Spectral gap of a quantum graph with nine vertices and 13 wires

The wires are BC, DE, DH, EI, FH, GH of length 1; AB, BG, CD, CF, EG of length 2; AF, AG of length 3. The Hamiltonian is −d²/dx², with ψ continuous and outgoing slopes that add up to zero at each vertex, so λ₁ = 0. Bound the gap λ₂. Does an extra wire raise it or lower it?

Bounds are rounded outwards (lower ones down, upper ones up). Percentages and ratios come from the printed bounds.

Cutting EI disconnects the graph, so rearrangement compares it only with an interval of the same length 22 (Nicaise): λ₂ ≥ π²/484 ≥ 0.0203.

From above, take ψ linear on each wire, with A = −7, B = −3, C = 0, D = 5, E = 8, F = −1, G = 1, H = 2, I = 10.

wire | ℓ | ∫ψ′² | ∫ψ | ∫ψ²
AB | 2 | 8 | −10 | 158/3
AF | 3 | 12 | −12 | 57
AG | 3 | 64/3 | −9 | 43
BC | 1 | 9 | −3/2 | 3
BG | 2 | 8 | −2 | 14/3
CD | 2 | 25/2 | 5 | 50/3
CF | 2 | 1/2 | −1 | 2/3
DE | 1 | 9 | 13/2 | 43
DH | 1 | 9 | 7/2 | 13
EG | 2 | 49/2 | 9 | 146/3
EI | 1 | 4 | 9 | 244/3
FH | 1 | 9 | 1/2 | 1
GH | 1 | 1 | 3/2 | 7/3
all | 22 | 767/6 | −1/2 | 367

With its mean removed, λ₂ ≤ (767/6)/(367 − (−1/2)²/22) = 33748/96885 ≤ 0.3484.

On all such functions, ∫ψ′² − 0.33∫ψ² has the diagonal (0.2867, 1.45, 1.45, 2.06, 2.06, 1.173, 1.453, 2.67, 0.89) and the off-diagonals −1.055 for ℓ = 1, −0.61 for ℓ = 2 and −0.4983 for ℓ = 3. Of its pivots 0.287, 0.152, −5.87, 2.12, 1.54, 3.29, 2.14, 1.89, 0.059, one is negative, so these functions' gap exceeds 0.33. The rest of a general ψ vanishes at the vertices, adds its energy without a cross term, and costs at least π²/9. By Cauchy–Schwarz, 1/λ₂ ≤ 1/0.33 + 9/π², so λ₂ ≥ 0.2536. Dividing the wires into equal elements, the same two arguments give:

length | nodes | lower | upper | width/upper | time
1 | 18 | 0.3088 | 0.3189 | 3.2% | 1 ms
1/2 | 40 | 0.3102 | 0.3128 | 0.83% | 2 ms
1/4 | 84 | 0.31062 | 0.31124 | 0.20% | 4 ms
1/8 | 172 | 0.31070 | 0.31087 | 0.055% | 20 ms

On a wire of length ℓ, a solution of energy k² is fixed by its end values, which allows an exact count. The number of levels below k² is Σ⌊kℓ/π⌋ plus the number of negative Gaussian pivots of the vertex matrix with diagonal Σ cot kℓ and off-diagonals −1/sin kℓ.

Here every kℓ is below π, so only the pivots count.

k | pivots, A to I | count
0.55743 | 0.287, −1.74, 4.64, 3.43, 2.66, 4.89, 3.46, 2.98, 6.8×10⁻⁵ | 1
0.55744 | 0.287, −1.74, 4.63, 3.43, 2.66, 4.89, 3.46, 2.98, −3.3×10⁻⁵ | 2

The count alone gives 0.310728 ≤ λ₂ ≤ 0.310740, and its lower bound is 15 times the first one.

An extra wire adds both a connection and some length. The same count is repeated for four of the 36 pairs of vertices, starting where the trial ψ differs most.

added | ℓ | trial ψ at its vertices | new λ₂ ≥ | new λ₂ ≤ | change of midpoint
AI | 1 | −7, 10 | 0.46520 | 0.46521 | +50%
AI | 3 | −7, 10 | 0.36581 | 0.36582 | +18%
AI | 8 | −7, 10 | 0.13086 | 0.13087 | −58%
AG | 1 | −7, 1 | 0.37756 | 0.37757 | +22%
AG | 3 | −7, 1 | 0.31763 | 0.31764 | +2.2%
AG | 8 | −7, 1 | 0.15527 | 0.15528 | −50%
CD | 1 | 0, 5 | 0.32557 | 0.32558 | +4.8%
CD | 3 | 0, 5 | 0.29263 | 0.29264 | −5.8%
CD | 8 | 0, 5 | 0.14743 | 0.14744 | −53%
CH | 1 | 0, 2 | 0.31263 | 0.31264 | +0.61%
CH | 3 | 0, 2 | 0.30637 | 0.30638 | −1.4%
CH | 8 | 0, 2 | 0.15862 | 0.15863 | −49%

Among these, the largest rise is 50%, for AI of length 1, and the largest fall is 58%, for AI of length 8.